Sums of squares for the interacting cluster chain

Each site n ∈ ℤ has a spin ½, with Pauli matrices Xₙ, Yₙ, Zₙ, and

H = Σₙ [−XₙZₙ₊₁Xₙ₊₂ − 1.5 Zₙ + 0.25 ZₙZₙ₊₁].

Bound the ground-state energy per site, e, by writing H as a constant plus squares.

Bounds are rounded outwards (lower ones down, upper ones up), but values after ≈ are rounded to the nearest. Gaps come from the printed numbers.

Term by term, e ≥ −2.75. Anticommuting terms do better: (−X₁Z₂X₃ − 1.5Z₁)² = 3.25, which leaves 0.25Z₁Z₂, so e ≥ −√3.25 − 0.25 ≥ −2.053.

A square A†A has a nonnegative mean, and a Pauli string's lies in [−1, 1]. Write ≃ for equality once summed over translates.
A = 6 − 5Z₁ + Z₁Z₂ − 4X₁Z₂X₃ has A†A = 78 − 60Z₁ − 10Z₂ + 12Z₁Z₂ − 48X₁Z₂X₃ ≃ 78 − 70Z₁ + 12Z₁Z₂ − 48X₁Z₂X₃.
The summand of H is then ≃ (1/48) A†A − 13/8 − (1/24) Z₁, so e ≥ −13/8 − 1/24 = −5/3 ≈ −1.6667.

A better choice:
B = 5 − 2Z₃ − 2Z₁Z₃ − 3X₃Z₄X₅ has B†B = 42 + 8Z₁ − 20Z₃ − 20Z₁Z₃ − 30X₃Z₄X₅ ≃ 42 − 12Z₁ − 20Z₁Z₃ − 30X₁Z₂X₃.
C = 12 − 6Z₁ − 5Z₃ + Z₁Z₂ − 8X₁Z₂X₃ has C†C = 270 − 144Z₁ − 12Z₂ − 120Z₃ + 24Z₁Z₂ + 60Z₁Z₃ − 192X₁Z₂X₃ − 10Z₁Z₂Z₃ ≃ 270 − 276Z₁ + 24Z₁Z₂ + 60Z₁Z₃ − 192X₁Z₂X₃ − 10Z₁Z₂Z₃.
D = 11 − 11Z₁ − 11Z₂ + 2Z₃ + 11Z₁Z₂ − 2Z₁Z₃ has D†D = 492 − 492Z₁ − 484Z₂ + 88Z₃ + 484Z₁Z₂ − 88Z₂Z₃ − 88Z₁Z₃ + 88Z₁Z₂Z₃ ≃ 492 − 888Z₁ + 396Z₁Z₂ − 88Z₁Z₃ + 88Z₁Z₂Z₃.
The summand of H is then ≃ 0.0094 B†B + 0.00372 C†C + 0.00041 D†D − 1.60092 + 0.0036 Z₁ − 0.00164 Z₁Z₂ + 0.00088 Z₁Z₃ − 0.00376 X₁Z₂X₃ + 0.00112 Z₁Z₂Z₃, so e ≥ −1.61192, after subtracting the sizes of the leftover strings.

A better choice:
E = 8 − 2Z₃ + 2iY₁X₃ − 2Y₁Y₃ − 5Z₁Z₃ − 5X₃Z₄X₅ has E†E = 126 + 20Z₁ − 40Z₃ − 20X₁X₃ − 24Y₁Y₃ − 80Z₁Z₃ − 80X₃Z₄X₅ ≃ 126 − 20Z₁ − 20X₁X₃ − 24Y₁Y₃ − 80Z₁Z₃ − 80X₁Z₂X₃.
F = 12 − 8Z₁ − 2Z₂ − 7Z₃ + 4Z₁Z₂ − 3iY₁X₃ + 3Y₁Y₃ + 5Z₁Z₃ − 8X₁Z₂X₃ has F†F = 384 − 278Z₁ − 112Z₂ − 266Z₃ + 80Z₁Z₂ + 68Z₂Z₃ + 50X₁X₃ + 30Y₁Y₃ + 232Z₁Z₃ − 216X₁Z₂X₃ + 68Y₁Z₂Y₃ − 28Z₁Z₂Z₃ ≃ 384 − 656Z₁ + 148Z₁Z₂ + 50X₁X₃ + 30Y₁Y₃ + 232Z₁Z₃ − 216X₁Z₂X₃ + 68Y₁Z₂Y₃ − 28Z₁Z₂Z₃.
G = Z₁ + 6Z₂ − 2Z₃ − 11Z₁Z₂ + Z₂Z₃ + 10iY₁X₃ − 5Y₁Y₃ − X₁Z₂X₃ has G†G = 289 − 132Z₁ − 26Z₂ − 88Z₃ + 32Z₁Z₂ − 24Z₂Z₃ + 8X₁X₃ + 40Y₁Y₃ − 26Z₁Z₃ − 220X₁Z₂X₃ − 80Y₁Z₂Y₃ + 36Z₁Z₂Z₃ ≃ 289 − 246Z₁ + 8Z₁Z₂ + 8X₁X₃ + 40Y₁Y₃ − 26Z₁Z₃ − 220X₁Z₂X₃ − 80Y₁Z₂Y₃ + 36Z₁Z₂Z₃.
The summand of H is then ≃ 0.0043 E†E + 0.00163 F†F + 0.00139 G†G − 1.56943 − 0.00278 Z₁ − 0.00236 Z₁Z₂ − 0.00662 X₁X₃ − 0.0013 Y₁Y₃ + 0.00198 Z₁Z₃ + 0.00188 X₁Z₂X₃ + 0.00036 Y₁Z₂Y₃ − 0.0044 Z₁Z₂Z₃, so e ≥ −1.59111, after subtracting the sizes of the leftover strings.

Matrix-product states of bond dimension χ give e ≤ −1.482 (χ = 2), −1.502 (χ = 4) and −1.504 (χ = 8 to 32). From its unrounded means, the best has ⟨E†E⟩ = 10.3, ⟨F†F⟩ = 6.0 and ⟨G†G⟩ = 11.85. With their weights these contribute 0.044 + 0.010 + 0.016 = 0.070 to its excess of about 0.087 over −1.59111, and the leftover strings the rest. The best product state found has −1.375, which puts the correlation energy at about 0.129. Gaps to −1.504 below are fractions of that.

A semidefinite program finds the best squares built from all strings, of limited length, in a window of sites, with leftover terms of H bounded by their size:

most factors | most sites spanned | window | strings | e ≥ | gap | time
1 | 1 | 4 | 13 | −2.25001 | 578% | 0.02 s
1 | 1 | 12 | 37 | −2.25001 | 578% | 0.02 s
2 | 2 | 4 | 40 | −1.650 | 113% | 0.03 s
2 | 2 | 10 | 112 | −1.544 | 31% | 0.08 s
2 | 3 | 6 | 100 | −1.565 | 47% | 0.07 s
3 | 3 | 4 | 112 | −1.650 | 113% | 0.05 s
3 | 3 | 6 | 208 | −1.565 | 47% | 0.2 s
2 | 3 | 10 | 184 | −1.536 | 25% | 0.2 s
3 | 3 | 8 | 304 | −1.537 | 26% | 0.8 s
3 | 3 | 12 | 496 | −1.521 | 13% | 7 s
3 | 4 | 6 | 397 | −1.565 | 47% | 0.8 s
4 | 4 | 6 | 640 | −1.565 | 47% | 3 s

So −1.521 ≤ e ≤ −1.504. The lower bound comes from the row (3, 3, 12), by a separate certificate that is not printed. The row (2, 3, 10) falls from −1.536 to −1.542 when the squares may not use XₙYₙ₊₁ anywhere, −1.542 without YₙXₙ₊₁, −1.542 without XₙXₙ₊₁, −1.540 without Xₙ, −1.538 without XₙYₙ₊₂, −1.538 without YₙXₙ₊₂, −1.538 without XₙXₙ₊₂ and −1.538 without ZₙZₙ₊₁. Other strings, which it uses no more than these, were not tested.

uncertified mean | best row's optimum | trial state
XₙZₙ₊₁Xₙ₊₂ | 0.559 | 0.522
Zₙ | 0.723 | 0.744
ZₙZₙ₊₁ | 0.494 | 0.533
XₙXₙ₊₂ | 0.441 | 0.415
YₙYₙ₊₂ | −0.191 | −0.209
ZₙZₙ₊₂ | 0.673 | 0.697
YₙZₙ₊₁Yₙ₊₂ | −0.262 | −0.271
ZₙZₙ₊₁Zₙ₊₂ | 0.453 | 0.498